64 particles with the Coulomb repulsion 1/r in a periodic 3D cell

64 identical classical particles lie in a periodic cell of volume 64, which is a cube. They and their images interact by v(r) = 1/r, in a uniform neutralizing background. Enclose e₀, the least value of the energy per particle e.

Bounds are rounded outwards (lower ones down, upper ones up) after allowing for numerical error, which can move even a round value. Gaps come from the printed bounds.

The edges are 4, 4, 4, and the wave exp(2πik·x) with indices (n₁ n₂ n₃) has k² = q/16, where q = n₁² + n₂² + n₃². Take Ewald's split v = s + w with s = erfc(√π r)/r, and let a hat denote the Fourier transform. Then e = b + ½ Σ s(r) + ½ Σ m ŵ(k). The first sum is over a particle's partners and images, averaged over particles, and the second over k ≠ 0, with m = |Σ exp(2πik·x)|²/4096. The constant is b = [−ŝ(0) − w(0)]/2 = −1.5. Both sums are nonnegative, so e₀ ≥ −1.5001.

A Bravais lattice fits if its reciprocal basis has integer indices with determinant ±64. The best found are:
basis | q | first three r (partners) | ½ Σ s | ½ Σ m ŵ | e, at most
(3 −2 2) (4 2 0) (1 −4 −2) | 17, 20, 21 | 1.038 (2), 1.097 (2), 1.118 (2) | 0.02769 | 0.03073 | −1.4415
(1 4 0) (0 2 −4) (4 1 −2) | 17, 20, 21 | 1.038 (2), 1.07 (2), 1.118 (2) | 0.0279 | 0.0307 | −1.4414
(3 1 3) (1 −3 3) (2 0 −4) | 19, 19, 20 | 1.046 (4), 1.159 (4), 1.173 (2) | 0.0280 | 0.0306 | −1.4414
(3 −1 3) (1 3 −3) (1 −4 −1) | 19, 19, 18 | 1.042 (2), 1.046 (2), 1.128 (2) | 0.0284 | 0.0312 | −1.4404
The best of 304 numerical descents is lower by 0.0015. A particle's nearest partners average 2 at 1.07, 2 at 1.09, 2 at 1.12, 4 at 1.15 and 2 at 1.18, and its verified energy gives e₀ ≤ −1.4430.

Following Delsarte and Yudin, move a function g(x) = Σ g_k cos(2πk·x)/64 from the first sum to the second. Both stay nonnegative if g lies below s summed over images and g_k ≥ −ŵ(k), and the bound rises by [g₀ − g(0)]/2. Linear programs find g, and Taylor bounds on boxes prove the inequality. Gaps are relative to the 0.0570 between b and the upper bound. Unused waves have g_k = 0, so their ½ Σ m ŵ is dropped, which is listed for the best trial on the same scale. The relaxed (dual) optimum can give an unused wave an impossible m ≤ −0.002, and the first with k² < 5.5 is named.
q up to | waves | lower bound | gap | dropped | violated | seconds
5 | 56 | −1.4983 | 97% | 53% | m(2 1 1) = −0.28 | 0.1
11 | 170 | −1.4827 | 70% | 53% | m(2 2 2) = −0.41 | 0.3
19 | 364 | −1.4758 | 58% | 38% | m(5 0 0) = −0.12 | 0.5
38 | 1020 | −1.4476 | 8.1% | under 0.1% | m(6 2 0) = −0.14 | 1.3
58 | 1862 | −1.4470 | 7.0% | under 0.1% | m(6 5 0) = −0.043 | 8.1
78 | 2944 | −1.4469 | 6.8% | under 0.1% | m(6 6 3) = −0.010 | 21
So −1.4469 ≤ e₀ ≤ −1.4430.

Some waves of the best certificate, with m averaged over those related by symmetry (uncertified; 0 means zero within the solvers' tolerance):
indices | number | q | k | ŵ | ŵ + g_k | m, relaxed | m, trial
(1 0 0) | 6 | 1 | 0.250 | 4.19 | 4.21 | 0 | 0
(1 1 0) | 12 | 2 | 0.354 | 1.72 | 1.73 | 0 | 0
(1 1 1) | 8 | 3 | 0.433 | 0.942 | 0.945 | 0 | 0
(3 1 0) | 24 | 10 | 0.791 | 0.0715 | 0.0535 | 0 | 0
(3 1 1) | 24 | 11 | 0.829 | 0.0534 | 0.0361 | 0 | 0
(2 2 2) | 8 | 12 | 0.866 | 0.0402 | 0.0236 | 0 | 0
(3 2 0) | 24 | 13 | 0.901 | 0.0305 | 0.0154 | 0 | 0
(3 2 1) | 48 | 14 | 0.935 | 0.0233 | 0.00962 | 0 | 0
(4 0 0) | 6 | 16 | 1.000 | 0.0138 | 0.0013 | 0 | 0.038
(3 2 2) | 24 | 17 | 1.031 | 0.0106 | 0.0017 | 0 | 0.055
(4 1 0) | 24 | 17 | 1.031 | 0.0106 | 0.00073 | 0 | 0
(3 3 0) | 12 | 18 | 1.061 | 0.00826 | 0.00013 | 0 | 0
(4 1 1) | 24 | 18 | 1.061 | 0.00826 | 0.00028 | 0 | 0
(3 3 1) | 24 | 19 | 1.090 | 0.00643 | 0 | 0.088 | 0
(4 2 0) | 24 | 20 | 1.118 | 0.00502 | 0 | 0.13 | 0.20
(4 2 1) | 48 | 21 | 1.146 | 0.00393 | 0 | 0.098 | 0.074
(3 3 2) | 24 | 22 | 1.173 | 0.00308 | 0 | 0.073 | 0
(4 2 2) | 24 | 24 | 1.225 | 0.00191 | 8.6×10⁻⁵ | 0 | 0.11
(4 3 0) | 24 | 25 | 1.250 | 0.00150 | 0 | 0.035 | 0
(5 0 0) | 6 | 25 | 1.250 | 0.00150 | 0 | 0.17 | 0
Over all waves, and from unrounded values, the trial's ½ Σ (ŵ + g_k) m is 53% of the gap, with 30% from (3 2 2), and its pairs' s − g is the rest.

The infinite bcc crystal has e = −1.4442. That lies within the enclosure, so no frustration is proved.